Random springs in a harmonic cross-linked ladder: the zero-point energy

Atoms of mass 1 on the infinite cross-linked ladder (two legs, with both diagonals in every square) have one displacement x each. A site has 2 leg bonds, 1 rung bond and 2 diagonal bonds. A bond costs ½K(x_i − x_j)², with K = 4 (leg), 1 (rung) and 4 (diagonal), and each site has a tether 2x². Independently, with probability 1/4, each rung bond has its stiffness multiplied by 1/4.
Bound the quantum ground-state energy per atom, e, with ħ = 1.

Bounds and ranges, including those in percent, are rounded outwards (lower ends down, upper ends up). Gaps and other percentages come from the printed bounds.

Let ξ = 1 or 1/4 be the factor on a rung bond's stiffness, so that ξ_k = ⟨ξᵏ⟩ = 13/16, 49/64, 193/256, 769/1024. With D the force-constant matrix in mass-weighted coordinates, e = ½ tr √D per atom. This is 2.2361483 to 2.2361484 if every ξ = 1, and 2.1954675 to 2.1954676 if every ξ = 1/4. It is jointly concave in the ξ's and, as a trace norm, jointly convex in their square roots. By Jensen's inequality, the uniform crystal with ξ = 13/16 gives e ≤ 2.226112, and that with ξ = 49/64 = ⟨√ξ⟩² gives e ≥ 2.223588. Raising one ξ lowers D^(−1/2), and with it the slope of e in any other, so e is also concave in the probability. Two pure domains thus give e ≥ 3/4 × 2.2361483 + 1/4 × 2.1954675 ≥ 2.225978.

At most μ₀ = 1 mode per atom can have ω > 0. The moments μ_k = tr Dᵏ per atom are sums over closed walks on the springs. Staying on one has the weight K(1/m_i + 1/m_j), and stepping to another at the same atom ±K/m (a tether is a spring with one end fixed). Using one rung bond j times brings a factor ξ_j:
μ₁ = 20 + ξ₁ = 333/16
μ₂ = 464 + 40ξ₁ + 2ξ₂ = 15937/32
μ₃ = 11840 + 1200ξ₁ + 120ξ₂ + 4ξ₃ = 826233/64
μ₄ = 325888 + 32000ξ₁ + 4800ξ₂ + 320ξ₃ + 8ξ₄ = 45543713/128

Now 2e sums ω over the modes, and μ_k sums ω²ᵏ. By Hölder's inequality, e ≤ ½√(μ₀μ₁) ≤ 2.2811 and e ≥ ½√(μ₁³/μ₂) ≥ 2.1272. Polynomials that are nonnegative for ω ≥ 0 and have no odd power beyond ω, summed over the modes, do better:
(ω − 4)²(ω − 5)²(ω² + 18ω + 101) = ω⁶ − 102ω⁴ + 6141ω² − 29160ω + 40400 ≥ 0, so 58320e ≤ 40400μ₀ + 6141μ₁ − 102μ₂ + μ₃, or e ≤ 2.2346.
ω(ω − 4)²(ω − 6)²(31ω³ + 620ω² + 4444ω + 12000) = 31ω⁸ − 3368ω⁶ + 137968ω⁴ − 3200256ω² + 6912000ω ≥ 0, so 13824000e ≥ 3200256μ₁ − 137968μ₂ + 3368μ₃ − 31μ₄, or e ≥ 2.1949.

Such polynomials with n double roots need the moments up to μ_2n, and the best roots are Gauss nodes. The moments are exact, from an expansion in the fluctuations of ξ with the listed number of terms.
n | μ_2n/μ_(2n−1) | terms | e ≥ | e ≤ | gap/upper bound | seconds from n − 1 to n
2 | 27.6 | 12 | 2.199 | 2.234 | 1.6% | 0.003
3 | 30.4 | 16 | 2.2214 | 2.2266 | 0.23% | 0.003
4 | 32.4 | 20 | 2.22473 | 2.22610 | 0.062% | 0.003
5 | 33.6 | 24 | 2.225739 | 2.225996 | 0.012% | 0.003
6 | 34.2 | 28 | 2.225917 | 2.225982 | 0.0029% | 0.003
8 | 34.8 | 36 | 2.225975 | 2.225979 | 0.00018% | 0.003
The moments haven't caught up with the lower bound from uniform crystals, and 2.225978 ≤ e ≤ 2.225979.

The random mixture lies at most 0.000041% above two pure domains. At other probabilities, with n = 15:
probability | μ₁ | μ₂ | e ≥ | e ≤ | excess over domains
0.1 | 20.925 | 502.8125 | 2.232080 | 2.232081 | at most 0.000035%
0.5 | 20.625 | 490.0625 | 2.215807 | 2.215808 | at most 4.6×10⁻⁶%
0.75 | 20.4375 | 482.09375 | 2.205637 | 2.205638 | at most 0.000014%
0.9 | 20.325 | 477.3125 | 2.199535 | 2.199536 | at most 0.000020%